Spectral gap of a quantum graph with 14 vertices and 17 wires

The wires are AB, AD, AK, BC, BD, CE, DG, EF, EH, FH, GI, GJ, IJ, IN of length 1; CL, FM, HJ of length 3. The Hamiltonian is −d²/dx², with ψ continuous and outgoing slopes that add up to zero at each vertex, so λ₁ = 0. Bound the gap λ₂. How far does it fall when a wire is cut at its midpoint?

Bounds are rounded outwards (lower ones down, upper ones up). Percentages and ratios come from the printed bounds.

Cutting AK, CL, FM or IN disconnects the graph, so rearrangement compares it only with an interval of the same length 23 (Nicaise): λ₂ ≥ π²/529 ≥ 0.0186.

From above, take ψ linear on each wire, with A = −4, B = −3, C = 1, D = −4, E = 4, F = 6, G = −5, H = 4, I = −6, J = −5, K = −5, L = 1, M = 12, N = −6.

wire | ℓ | ∫ψ′² | ∫ψ | ∫ψ²
AB | 1 | 1 | −7/2 | 37/3
AD | 1 | 0 | −4 | 16
AK | 1 | 1 | −9/2 | 61/3
BC | 1 | 16 | −1 | 7/3
BD | 1 | 1 | −7/2 | 37/3
CE | 1 | 9 | 5/2 | 7
CL | 3 | 0 | 3 | 3
DG | 1 | 1 | −9/2 | 61/3
EF | 1 | 4 | 5 | 76/3
EH | 1 | 0 | 4 | 16
FH | 1 | 4 | 5 | 76/3
FM | 3 | 12 | 27 | 252
GI | 1 | 1 | −11/2 | 91/3
GJ | 1 | 0 | −5 | 25
HJ | 3 | 27 | −3/2 | 21
IJ | 1 | 1 | −11/2 | 91/3
IN | 1 | 0 | −6 | 36
all | 23 | 78 | 2 | 555

With its mean removed, λ₂ ≤ 78/(555 − 2²/23) = 1794/12761 ≤ 0.1406.

On all such functions, ∫ψ′² − 0.135∫ψ² has the diagonal (2.865, 2.865, 2.108, 2.865, 2.865, 2.108, 2.865, 2.108, 2.865, 2.108, 0.955, 0.1983, 0.1983, 0.955) and the off-diagonals −1.0225 for ℓ = 1 and −0.4008 for ℓ = 3. Of its pivots 2.87, 2.50, 1.69, 1.54, 2.17, 1.63, 2.15, 0.215, 2.34, −0.822, 1.10, 0.240, 0.081, 0.019, one is negative, so these functions' gap exceeds 0.135. The rest of a general ψ vanishes at the vertices, adds its energy without a cross term, and costs at least π²/9. By Cauchy–Schwarz, 1/λ₂ ≤ 1/0.135 + 9/π², so λ₂ ≥ 0.1202. Dividing the wires into equal elements, the same two arguments give:

length | nodes | lower | upper | width/upper | time
1 | 20 | 0.1289 | 0.1307 | 1.4% | 2 ms
1/2 | 43 | 0.12914 | 0.12958 | 0.34% | 3 ms
1/4 | 89 | 0.12920 | 0.12931 | 0.085% | 6 ms
1/8 | 181 | 0.129217 | 0.129244 | 0.021% | 20 ms

On a wire of length ℓ, a solution of energy k² is fixed by its end values, which allows an exact count. The number of levels below k² is Σ⌊kℓ/π⌋ plus the number of negative Gaussian pivots of the vertex matrix with diagonal Σ cot kℓ and off-diagonals −1/sin kℓ.

Here every kℓ is below π, so only the pivots count.

k | pivots, A to N | count
0.35947 | 7.98, 6.97, 4.70, 4.31, 6.05, 4.52, 6.03, 0.612, 6.53, −2.22, 3.04, 0.666, 0.200, 0.00015 | 1
0.35948 | 7.98, 6.97, 4.70, 4.31, 6.05, 4.52, 6.03, 0.612, 6.53, −2.22, 3.04, 0.666, 0.200, −0.00017 | 2

The count alone gives 0.1292186 ≤ λ₂ ≤ 0.1292259, and its lower bound is 6.9 times the first one.

A cut only removes a constraint, so it cannot raise λ₂. The same count is repeated for each wire that lies on a loop.

cut | trial ψ at its vertices | new λ₂ ≥ | new λ₂ ≤ | change of midpoint
HJ | 4, −5 | 0.059587 | 0.059588 | −54%
BC | −3, 1 | 0.042039 | 0.042040 | −67%
CE | 1, 4 | 0.040739 | 0.040741 | −68%
EF | 4, 6 | 0.10173 | 0.10174 | −21%
FH | 6, 4 | 0.10662 | 0.10663 | −17%
AB | −4, −3 | 0.11924 | 0.11925 | −7.7%
BD | −3, −4 | 0.11653 | 0.11654 | −9.8%
DG | −4, −5 | 0.053215 | 0.053216 | −59%
GI | −5, −6 | 0.12780 | 0.12781 | −1.1%
IJ | −6, −5 | 0.12280 | 0.12281 | −5.0%
AD | −4, −4 | 0.12896 | 0.12897 | −0.20%
EH | 4, 4 | 0.12911 | 0.12912 | −0.08%
GJ | −5, −5 | 0.12683 | 0.12684 | −1.8%

Among these, the largest fall is 68%, for CE.